Weighted Anderson clusters for a spin-(½, ½, 3/2, ½) Heisenberg branched chain with four sites and one pendant spin per cell

Each cell n ∈ ℤ has spins aₙ, bₙ, cₙ and dₙ of lengths ½, ½, 3/2 and ½ (ħ = 1), and

H = Σₙ [aₙ·bₙ + 1.5 (aₙ·aₙ₊₁ + bₙ·cₙ) + cₙ·dₙ].

Bound the ground-state energy per cell, e, by sharing each coupling among its copies in a finite cluster, equally and then optimally.

Gaps and percentage ranges come from the printed, rounded bounds, and the ranges are rounded outwards (lower ends down, upper ends up).

If the translates of K add up to H, then e is at least K's lowest level. All bounds are verified and rounded outwards. On the consecutive sites b₁, c₁, d₁, a₂, b₂, c₂, d₂, a₃ (written b₁…a₃), equal shares give

K = a₂·b₂ + (3/2) a₂·a₃ + (3/4) (b₁·c₁ + b₂·c₂) + (1/2) (c₁·d₁ + c₂·d₂).

The lowest sectors of K begin at −4.3351 for total spin 0 (20 multiplets), −4.3351 for 1 (49), −3.524 for 2 (55) and −2.670 for 3 (42). So e ≥ −4.336.

On average the two lowest multiplets have ⟨b₁·c₁⟩ = −1.250 and ⟨b₂·c₂⟩ = −1.201. To first order, moving part of a positive coupling to a copy with a higher mean raises the mean level. Optimizing and rounding gives

K = a₂·b₂ + 1.5 a₂·a₃ + 1.5 b₂·c₂ + c₂·d₂.

The lowest sectors of K begin at −4.3104 for total spin 0, −4.3104 for 1, −4.3104 for 2 and −4.3104 for 3. So e ≥ −4.311. These shares leave b₁, c₁ and d₁ out altogether.

Matrix-product states of bond dimension χ give e ≤ −3.648 (χ = 2), −3.873 (χ = 4), −3.883 (χ = 8), −3.885 (χ = 16) and −3.886 (χ = 32 to 48). For 10 of the 18 clusters tried, picked by their results, the table has the lower bound with equal shares, that level's total spin, and the bound with optimized shares. A gap is the distance to −3.886 as a fraction of |e| ≈ 3.886.

cluster | spins | states | equal shares | total spin | gap | optimized | gap | time
a₁…a₂ | 5 | 64 | −4.311 | ½ | 11% | −4.311 | 11% | 0.01 s
a₁…b₂ | 6 | 128 | −4.310 | 1 | 11% | −4.298 | 11% | 0.02 s
a₁…c₂ | 7 | 512 | −4.298 | ½ | 11% | −4.298 | 11% | 0.03 s
a₁…d₂ | 8 | 1024 | −4.298 | 0 | 11% | −4.298 | 11% | 0.02 s
a₁…a₃ | 9 | 2048 | −3.997 | ½ | 2.9% | −3.993 | 2.8% | 0.07 s
b₁…b₃ | 9 | 2048 | −4.317 | degenerate | 11% | −4.298 | 11% | 0.09 s
d₁…d₃ | 9 | 2048 | −4.298 | ½ | 11% | −4.298 | 11% | 0.02 s
c₁…c₃ | 9 | 4096 | −4.298 | degenerate | 11% | −4.298 | 11% | 0.07 s
d₁…a₄ | 10 | 4096 | −3.997 | degenerate | 2.9% | −3.993 | 2.8% | 0.1 s
a₁…c₃ | 11 | 16384 | −3.994 | 3/2 | 2.8% | −3.989 | 2.7% | 0.8 s

So −3.989 ≤ e ≤ −3.886. The lower bound comes from the row a₁…c₃, whose shares are listed below. Optimized, a₁…a₃ already beats the −3.994 of eleven spins with equal shares. The cluster b₁…b₃, which cuts a₁·b₁, a₁·a₂ on the left and a₃·a₄, b₃·c₃ on the right, leaves an optimized gap of 0.412, which is 3.9 times the 0.107 of a₁…a₃, which cuts a₀·a₁ on the left and a₃·b₃, a₃·a₄ on the right. On a₁…a₃ optimizing gains 0.004. With the rest kept equal, reweighting aₙ·bₙ and cₙ·dₙ alone recovers 28% of the unrounded gain; aₙ·aₙ₊₁ and bₙ·cₙ alone, 67% (separate gains need not add up).

On a₁…c₃, the rounded shares below, listed from left to right, prove e ≥ −3.989. At the optimum, some state of the lowest level gives all copies of a term one mean. The means are uncertified.

term | copies' means at equal shares | new shares | common mean at the optimum | trial state
aₙ·bₙ | −0.19, −0.14, −0.21 | 0.49, 0.38, 0.13 | −0.172 | −0.169
aₙ·aₙ₊₁ | −0.49, −0.48 | 0.77, 0.73 | −0.485 | −0.420
bₙ·cₙ | −1.22, −1.24, −1.22 | 0.94, 0.36, 0.2 | −1.227 | −1.226
cₙ·dₙ | −1.25, −1.25 | 0.83, 0.17 | −1.249 | −1.249

The classical energy is −2.5, so fluctuations deepen it by 55.4 to 59.6%. Linear spin-wave theory gives −3.7740, above [−3.989, −3.886].

With coupling J on aₙ·bₙ and cₙ·dₙ, the cluster b₁…a₃ has these rounded best shares. The upper bounds use χ ≤ 16.

J | equal-share bound | shares of bₙ·cₙ | cₙ·dₙ | e ≥ | e ≤
0.25 | −3.318 | 0, 1.5 | 0, 0.25 | −3.317 | −2.862
0.5 | −3.645 | 0, 1.5 | 0, 0.5 | −3.640 | −3.194
1.5 | −5.078 | 0, 1.5 | 0, 1.5 | −5.017 | −4.610
2 | −5.872 | 0, 1.5 | 0, 2 | −5.759 | −5.371